Thermal magnetization of the spin-½ Ising antiferromagnet in a tilted field on the triangular lattice at T = 4

The infinite triangular lattice has a site at each integer (x,y). Bonds join sites that differ by (1,0), (0,1) or (1,−1). Each site has Pauli matrices X, Y, Z, and H is the sum of ZᵢZⱼ over bonds and −2 Xᵢ − 2 Zᵢ over sites. Bound ⟨Z₁⟩, where spin 1 is on the site at (0,0), in any equilibrium state at temperature T = 4 that has all of H's symmetries.

Bounds are rounded outwards (lower ones down, upper ones up), unless marked "about". Gaps come from the printed numbers.

In equilibrium no local operator a can lower the free energy, which gives the energy–entropy balance ⟨a†[H,a]⟩/T ≥ ⟨a†a⟩ ln(⟨a†a⟩/⟨aa†⟩). The right side is convex, and so at least its tangent (1 + t)⟨a†a⟩ − c⟨aa†⟩ whenever c ≥ eᵗ.

Number the nearby sites 2 = (1,0), 3 = (−1,0), 4 = (0,1), 5 = (0,−1), 6 = (1,−1), 7 = (−1,1), 8 = (2,0), 9 = (1,1), 10 = (2,−1). Then [H, X₁] = 2iY₁Z₂ + 2iY₁Z₃ + 2iY₁Z₄ + 2iY₁Z₅ + 2iY₁Z₆ + 2iY₁Z₇ − 4iY₁ and [H, Z₁] = 4iY₁, and so on. Symmetry, with complex conjugation, reduces the averages needed below to m₁ = ⟨Z₁⟩, m₂ = ⟨X₁⟩, m₃ = ⟨X₁Z₂⟩, m₄ = ⟨Z₁Z₂⟩, m₅ = ⟨Z₁Z₂Z₃⟩, m₆ = ⟨Z₁Z₂Z₅⟩, m₇ = ⟨Z₁Z₂Z₄⟩, m₈ = ⟨Z₂Z₃⟩ and m₉ = ⟨Z₂Z₅⟩. Each inequality is scaled to whole numbers.

For a lower bound:
a = X₂ + iY₂ + Z₂ has ⟨a†a⟩ = 3 − 2m₁ + 2m₂, ⟨aa†⟩ = 3 + 2m₁ − 2m₂ and ⟨a†[H,a]⟩ = 28m₁ + 4m₂ + 12m₃ − 24m₄, and with t = 1/2, c = 5/3 gives 3 + 80m₁ − 32m₂ + 18m₃ − 36m₄ ≥ 0.
a = X₂ + iY₂ − Z₂ has ⟨a†a⟩ = 3 − 2m₁ − 2m₂, ⟨aa†⟩ = 3 + 2m₁ + 2m₂ and ⟨a†[H,a]⟩ = −16 + 36m₁ + 12m₂ − 12m₃ − 24m₄, and with t = −1/2, c = 5/8 gives −29 + 90m₁ + 42m₂ − 24m₃ − 48m₄ ≥ 0.
The positive operator (1 + Z₂Z₄)(1 + Z₁Z₄) gives 1 + 3m₄ ≥ 0.
Added with weights 4, 3, 94, these make 19 + 590m₁ − 2m₂ − 6m₄ ≥ 0. As no m exceeds 1 in size, m₁ ≥ −27/590, about −0.046.

For an upper bound:
a = X₂ − iY₂ + Z₂ has ⟨a†a⟩ = 3 + 2m₁ − 2m₂, ⟨aa†⟩ = 3 − 2m₁ + 2m₂ and ⟨a†[H,a]⟩ = −20m₁ + 4m₂ + 12m₃ − 24m₄, and with t = −1/8, c = 23/26 gives 3 − 886m₁ + 470m₂ + 312m₃ − 624m₄ ≥ 0.
a = X₂ − iY₂ − Z₂ has ⟨a†a⟩ = 3 + 2m₁ + 2m₂, ⟨aa†⟩ = 3 − 2m₁ − 2m₂ and ⟨a†[H,a]⟩ = 16 − 12m₁ + 12m₂ − 12m₃ − 24m₄, and with t = 1, c = 11/4 gives 25 − 50m₁ − 26m₂ − 12m₃ − 24m₄ ≥ 0.
a = X₂ − iY₂ − Z₁X₂ + iZ₁Y₂ has ⟨a†a⟩ = 4 − 4m₄, ⟨aa†⟩ = 4 − 8m₁ + 4m₄ and ⟨a†[H,a]⟩ = 24 − 40m₁ + 16m₂ − 48m₄ + 8m₅ + 16m₆ + 16m₇ + 8m₈ + 16m₉, and with t = 3/2, c = 9/2 gives 7 − 23m₁ + 2m₂ + 8m₄ + m₅ + 2m₆ + 2m₇ + m₈ + 2m₉ ≥ 0.
a = X₁X₂ − iX₁Y₂ − iY₁X₂ − Y₁Y₂ has ⟨a†a⟩ = 4 + 8m₁ + 4m₄, ⟨aa†⟩ = 4 − 8m₁ + 4m₄ and ⟨a†[H,a]⟩ = 32 − 16m₁ + 16m₂ + 16m₃ − 80m₄ − 16m₅ − 32m₆ − 32m₇ − 16m₈ − 32m₉, and with t = 3/2, c = 9/2 gives 4 − 15m₁ + m₂ + m₃ − 3m₄ − m₅ − 2m₆ − 2m₇ − m₈ − 2m₉ ≥ 0.
Added with weights 1, 52, 340, 340, these make 5043 − 16406m₁ + 138m₂ + 28m₃ − 172m₄ ≥ 0. As no m exceeds 1 in size, m₁ ≤ 5381/16406, about 0.328.

Imposing this for every a on k connected sites, at 12 equally spaced t up to ±2.2, with stationarity and positive density matrices on k + 1 sites, is a semidefinite program. Gaps are relative to the last interval's midpoint, 0.170.
k | shapes of k sites | unknown averages | m₁ ≥ | m₁ ≤ | gap | time
1 | 1 | 6 | −0.112 | 0.342 | 267% | 0.07 s
2 | 1 | 40 | 0.051 | 0.246 | 115% | 0.2 s
3 | 3 | 303 | 0.111 | 0.228 | 69% | 14 s

At k = 3, the range is [−0.969, 0.820] without the balance inequalities, [0.089, 0.283] with only the negative t, [0.092, 0.232] with only the positive t, and [0.108, 0.232] with four t up to ±1.8. Leaving out stationarity gives [0.090, 0.252]. At other temperatures, with the t spaced to suit, it is [0.078, 0.100] at T = 16, [0.103, 0.162] at T = 8, [0.120, 0.264] at T = 2 and [0.150, 0.257] at T = 1.